Order of two Bloch levels at Γ in a centred rectangular lattice with plane group c2mm

A particle in the infinite continuum has H = −∇² + V, with

V = 2 C₁ − 0.8 C₂
C₁ = cos x cos y
C₂ = cos 2y

The coordinates are the phases bᵢ·r of the conventional cell's reciprocal basis, so ∇² = ∂x² + 1.5∂y², with energies in units of ħ²b₁²/2m. Reciprocal vectors G = (h, j) have integer entries with h + j even, and |G|² = h² + 1.5j².

At Bloch vector k = (0, 0), sector A is even under (x, y) → (x, −y), and odd under (−x, y). Sector B is odd under (−x, y) and (x, −y). Bound their lowest levels, E_A and E_B, and Δ = E_B − E_A.

Bounds are rounded outwards (lower ones down, upper ones up). Percentages and bounds on Δ come from the printed numbers.

Term by term, V ≥ v = −(2×1 + 0.8×1) = −2.8.

Sector A has symmetrized waves of kinetic energy 2.5, 4, 10, …, of which five are needed.

function | kinetic energy t | mean square
f₁ = sin x cos y | 2.5 | 1/4
f₂ = sin 2x | 4 | 1/2
f₃ = sin 2x cos 2y | 10 | 1/4
f₄ = sin 3x cos y | 10.5 | 1/4
f₅ = sin x cos 3y | 14.5 | 1/4

C₁f₁ = (1/4) f₂ + (1/4) f₃
C₂f₁ = (1/2) f₁ + (1/2) f₅
Vf₁ = −0.4 f₁ + 0.5 f₂ + 0.5 f₃ − 0.4 f₅
C₁f₂ = (1/2) f₁ + (1/2) f₄
C₂f₂ = f₃
Vf₂ = f₁ − 0.8 f₃ + f₄

So f₁ has energy θ = 2.5 − 0.4 = 2.1, and squared couplings (after normalization) w₂ = 0.5²×2 = 0.5, w₃ = 0.5² = 0.25 and w₅ = 0.4² = 0.16. Orthogonal to f₁ and f₂, H ≥ t + v ≥ 10 − 2.8 = 7.2. So E = 1.76 is a lower bound if the Schur complement of H − E on f₁ and f₂ is nonnegative. Each other function lowers that by at most the product of its couplings over t + v − E, which leaves 1/4 × [[a, b], [b, c]], with
a = 0.34 − 0.25/5.44 − 0.16/9.94 ≥ 0.277
c = 4.48 − 0.64/5.44 − 1/5.94 ≥ 4.194
|b| = |1 + 0.4/5.44| ≤ 1.074
As a > 0 and ac ≥ b², E_A ≥ 1.76. From above, f₁ + u f₂ has energy (2.1 + 2 u + 8 u²)/(1 + 2 u²), and u = −0.23 gives E_A ≤ 1.87.

Sector B starts at t = 2.5, 10, 10.5, …, of which six are needed.

function | t | mean square
g₁ = sin x sin y | 2.5 | 1/4
g₂ = sin 2x sin 2y | 10 | 1/4
g₃ = sin 3x sin y | 10.5 | 1/4
g₄ = sin x sin 3y | 14.5 | 1/4
g₅ = sin 3x sin 3y | 22.5 | 1/4
g₆ = sin 2x sin 4y | 28 | 1/4

C₁g₁ = (1/4) g₂
C₂g₁ = −(1/2) g₁ + (1/2) g₄
Vg₁ = 0.4 g₁ + 0.5 g₂ − 0.4 g₄
C₁g₂ = (1/4) g₁ + (1/4) g₃ + (1/4) g₄ + (1/4) g₅
C₂g₂ = (1/2) g₆
Vg₂ = 0.5 g₁ + 0.5 g₃ + 0.5 g₄ + 0.5 g₅ − 0.4 g₆

Here θ = 2.5 + 0.4 = 2.9, and w₂ = 0.5² = 0.25 and w₄ = 0.4² = 0.16. Keeping g₁ and g₂, with E = 2.8432 below 10.5 − 2.8:
a = 0.0568 − 0.16/8.8568 ≥ 0.03873
c = 7.1568 − 0.25/4.8568 − 0.25/8.8568 − 0.25/16.8568 − 0.16/22.3568 ≥ 7.05511
|b| = |0.5 + 0.2/8.8568| ≤ 0.52259
As a > 0 and ac ≥ b², E_B ≥ 2.8432. From above, g₁ + u g₂ has energy (2.9 + u + 10 u²)/(1 + u²), and u = −0.07 gives E_B ≤ 2.8650.

So far 0.9732 ≤ Δ ≤ 1.105, which already puts A lower. Now let P project on a sector's n functions of least kinetic energy, listed above or not. Ritz's upper bound ignores the rest. Schur's lower bound keeps the couplings to them, but lowers V to −2.8 among them. Aronszajn's lowers W = V + 2.8 ≥ 0 to WP(PWP)⁻¹PW, and also bounds the second level, which Temple's inequality needs.

sector | n | Ritz (upper) | Schur | Aronszajn | Temple | (upper − best lower)/splitting | time
A | 1 | 2.10 | 0.79 | 0.96 | −0.35 | 108% | 3 ms
A | 3 | 1.814 | 1.782 | 1.784 | 1.703 | 2.8% | 3 ms
A | 7 | 1.79056 | 1.79026 | 1.79027 | 1.78807 | 0.027% | 3 ms
A | 16 | 1.79029905 | 1.79029902 | 1.79029902 | 1.79029859 | 2.8×10⁻⁶% | 3 ms
B | 1 | 2.900 | 2.824 | 2.826 | 2.807 | 7.0% | 3 ms
B | 3 | 2.865 | 2.843 | 2.843 | 2.836 | 2.1% | 3 ms
B | 7 | 2.84852 | 2.84840 | 2.84840 | 2.84813 | 0.011% | 3 ms
B | 16 | 2.84841489 | 2.84841488 | 2.84841488 | 2.84841487 | 9.5×10⁻⁷% | 3 ms

Hence 1.05811583 ≤ Δ ≤ 1.05811587, and A is lower. Among all the levels at this k (uncertified), E_A is band 2 and E_B is band 5.

First-order perturbation theory gives Δ = 0.8. Second order gives 2.1 − 0.5/1.5 − 0.25/7.5 − 0.16/12 ≈ 1.7200 for A, which is provably too low, by about 6.6% of |Δ|. For B it gives 2.9 − 0.25/7.5 − 0.16/12 ≈ 2.8533, which is provably too high, by about 0.46% of |Δ|.

Against E_A ≈ 1.7902990, at n = 7 the Ritz value, 1.7905576, is 0.0002586 too high and the Schur bound, 1.7902695, is 0.0000295 too low. The omitted part of the state has mean kinetic energy 25 and mean potential −0.6 (uncertified), where the bound assumes −2.8. Giving every omitted function the least of their kinetic energies, 22.5, makes the Schur bound 1.7902318, which multiplies its error by 2.3.